Is triplet HCCN linear or bent?

Let ρ be the departure of the H–C–C angle of triplet HCCN from 180°, in radians, and model the bend as motion in a whole plane with radius ρ. In cm⁻¹,

H = −19.7∇² + V, V = −581ρ² + 2085ρ⁴.

V was fitted to B3LYP/def2-TZVPP energies along a relaxed scan to ρ = 1.1 (rms error 7 cm⁻¹), and K = 19.7 comes from the mass-weighted length of that path's inner part; the rounded numbers define H. Its levels E(n, ℓ) have n radial nodes and angular momentum ℓ. Bound γ = 1 − 4[E(0,1) − E(0,0)]/[E(1,0) − E(0,0)], which is −1 for a harmonic linear molecule and +1 for a rigidly bent one. All claims are about this model, not about experiment.

Bounds, including derived ones, are rounded outwards (lower ones down, upper ones up). Slacks come from the printed numbers.

V is lowest, −40.5, at an angle of 158.6°. Put t = ρ². The uncertainty relation in sector ℓ is ⟨−∇²⟩⟨t⟩ ≥ (ℓ + 1)², so a line under V(t) gives a bound. V exceeds its tangent at t = b by 2085(t − b)². For ℓ = 0, b = 0.23 gives −110.30 + 2√(19.7·378.1), so E(0,0) ≥ 62. For ℓ = 1, b = 0.32 gives −213.50 + 4√(19.7·753.4), so E(0,1) ≥ 273. For ℓ = 2, b = 0.4 gives −333.60 + 6√(19.7·1087), so E(0,2) ≥ 544.

From above, the radial function ρ^p exp(−kt) has ⟨tʲ⟩ = (p + 1)…(p + j)/(2k)ʲ and kinetic energy 2Kk(1 + ℓ²/p), or 2Kk at ℓ = 0. For ℓ = 0, p = 0 and k = 3.11 give kinetic energy 122.53 and ⟨V⟩ = −93.41 + 107.78, so E(0,0) ≤ 137.0. For ℓ = 1, p = 1 and k = 3.73 give kinetic energy 293.92 and ⟨V⟩ = −155.76 + 224.79, so E(0,1) ≤ 363.0. For ℓ = 2, p = 3 and k = 5.41 give kinetic energy 497.36 and ⟨V⟩ = −214.79 + 356.19, so E(0,2) ≤ 638.8.

Barta's bound, the least local energy Hψ/ψ of a nodeless radial function, can follow the shape of V. The function exp(−11.302t)(1 + 0.509t)^19 has local energy

(128.523 + 116.008t + 245.568t² − 635.785t³ + 540.184t⁴)/(1 + 0.509t)²,

which dips to 128.241 at t = 0.042 and 128.342 at t = 0.54. The table gives its minimum, checked by Sturm's theorem, and each bound's slack, which is its distance to the opposite bound in the last row of the final table, relative to the zero-point energy 169.5.

ℓ | Barta's function | bound | slack | slack of the tangent | slack from above
0 | exp(−11.302t)(1 + 0.509t)^19 | 128.24 | 0.48% | 40% | 4.7%
1 | ρ exp(−13.354t)(1 + 0.358t)^31 | 352.52 | 0.26% | 47% | 5.9%
2 | ρ² exp(−14.913t)(1 + 0.284t)^43 | 631.38 | 0.56% | 52% | 3.8%

E(1,0) has a node, so Barta's bound does not reach it. Write V = −3002.4 + 4423ρ² + 2085(ρ² − 1.2)², and replace the square of R = ρ² − 1.2 by RPR ≤ R², where P projects on N states of the oscillator in front, as Bazley and Fox do. That lowers every level and leaves a finite matrix. With Ritz values from above, in N + 1 states:

N | E(0,0) | E(0,1) | E(0,2) | E(1,0) | γ | time
2 | [−109, 132] | [316, 356] | [626.6, 633.7] | [180, 760] | [−38, 1] | 10 ms
4 | [128.88, 129.06] | [352.74, 352.98] | [632.15, 632.35] | [705.9, 709.2] | [−0.554, −0.541] | 10 ms
6 | [129.04629, 129.04664] | [352.96143, 352.96241] | [632.3272, 632.3286] | [709.0451, 709.0492] | [−0.544254, −0.544232] | 10 ms
8 | [129.04661, 129.04663] | [352.96234, 352.96235] | [632.32840, 632.32842] | [709.04890, 709.04893] | [−0.544241, −0.544240] | 20 ms

So in this model triplet HCCN is quasi-linear, on the linear side. Its ground level lies above the barrier to linearity, by about 129 cm⁻¹. E(1,0) − E(0,2), which is zero for an oscillator, lies in [76.720, 76.721].

Gaps and ratios use the printed bounds unless stated. Intermediate decimals and uncertified values are each rounded from full precision. The verdict uses the row N = 8.